Frustrating spins 1/2 and 3/2 on an 8-site fragment of the triangular lattice

Sites 1, 8 have spin s = 1/2; sites 2…7 have spin s = 3/2. H = Σ J Sᵢ·Sⱼ over 13 bonds:
J = 1 on 1–4, 2–3, 2–6, 3–4, 3–7, 5–6, 5–8, 6–7
J = x on 1–3, 2–5, 3–6, 4–7, 6–8
As x rises from 0, bound the first point x* at which the ground state's total spin changes.

Bounds are rounded outwards (lower ones down, upper ones up), and the intercepts and slopes of the states' lines are rounded up. Percentages come from the printed bounds.

Write H = A + xB. For x ≤ 0, Lieb–Mattis applies to the sublattices {1,3,6,8} and {2,4,5,7}, of spins 2×1/2 + 2×3/2 = 4 and 4×3/2 = 6, so S = 2. Let E be the lowest energy with S = 2, and F that of the other 10 sectors. Certified diagonalization (0.1 s) gives, at x = 0:
S | multiplets | energy ≥ | slope ⟨B⟩ ≤
0 | 124 | −15.678 | 3.574
1 | 334 | −17.191 | 5.469
2 | 450 | −18.519 | 7.430
3 | 456 | −16.999 | 7.154
4 | 376 | −15.178 | 6.204
5 | 259 | −12.158 | 6.604
The 5 sectors left out have energy ≥ −8.356.

Split B into solvable pieces, with S(…) summing spins:
  0.5 S₃·S(1,6) ≥ −0.5×(3/2)×(2 + 1) = −2.25; likewise S₆·S(3,8)
  0.5 S₁·S₃ ≥ −0.5×(1/2)×(3/2 + 1) = −0.625; likewise S₆·S₈
  S₂·S₅ ≥ −(3/2)×(3/2 + 1) = −3.75; likewise S₄·S₇
Pairs in several pieces get their full J: 2×0.5 = 1 on 1–3, 3–6 (and pairs equivalent by symmetry). So B ≥ −2×2.25 − 2×0.625 − 2×3.75 = −13.25. By Weyl, F ≥ −17.191 − 13.25x while E's state at x = 0 gives E ≤ −18.518 + 7.43x, so x* ≥ 1.327/20.68 ≥ 0.0641.

E and F are concave, so they lie above their chords and below their states' lines ⟨A⟩ + x⟨B⟩. The spin holds while one of E's lines is under F's chords, and has changed once one of F's lines is under E's chords. A coarse scan first finds the spin changed at x = 0.5, so start there.
x = 0.5: E ≥ −15.215 with line −17.661 + 4.894x, and F ≥ −15.253 (S = 1) with line −16.067 + 1.63x.
  −17.661 + 4.894x minus F's chord is −0.47 at 0 and 0.039 at 0.5, so x* ≥ 0.5×0.47/0.509 ≥ 0.461.
  −16.067 + 1.63x minus E's chord is 2.452 at 0 and −0.037 at 0.5, so x* ≤ 0.5×2.452/2.489 ≤ 0.493.
x = 0.48: E ≥ −15.315 with line −17.791 + 5.161x, and F ≥ −15.289 (S = 1) with line −16.199 + 1.899x.
  [0, 0.48] is safe: at worst, at 0.48, −15.313 < −15.289.
  −17.661 + 4.894x minus F's chord is −0.02288 at 0.48 and 0.039 at 0.5, so x* ≥ 0.48 + 0.02×0.02288/0.06188 ≥ 0.4873.
  −16.199 + 1.899x minus E's chord is 0.02752 at 0.48 and −0.0345 at 0.5, so x* ≤ 0.48 + 0.02×0.02752/0.06202 ≤ 0.4889.
x = 0.49: E ≥ −15.2639 with line −17.7291 + 5.0312x, and F ≥ −15.2697 (S = 1) with line −16.1351 + 1.7663x.
  −17.7291 + 5.0312x minus F's chord is −0.025124 at 0.48 and 0.005888 at 0.49, so x* ≥ 0.48 + 0.01×0.025124/0.031012 ≥ 0.4881.
  −16.1351 + 1.7663x minus E's chord is 0.027724 at 0.48 and −0.005713 at 0.49, so x* ≤ 0.48 + 0.01×0.027724/0.033437 ≤ 0.4883.

So 0.4881 ≤ x* ≤ 0.4883. The width is 0.041% of the lower end, and Weyl's bound reached 13% of that end. To first order in x, S = 1 would cross at (−17.191 + 18.519)/(7.43 − 5.469) ≈ 0.677. Classical spins start to cant near 0.387. Further diagonalization finds a ground state with S = 1 at x = 0.49 and 0.5; S = 0 at x = 1, 1.5, 2, 3, 5 and 10.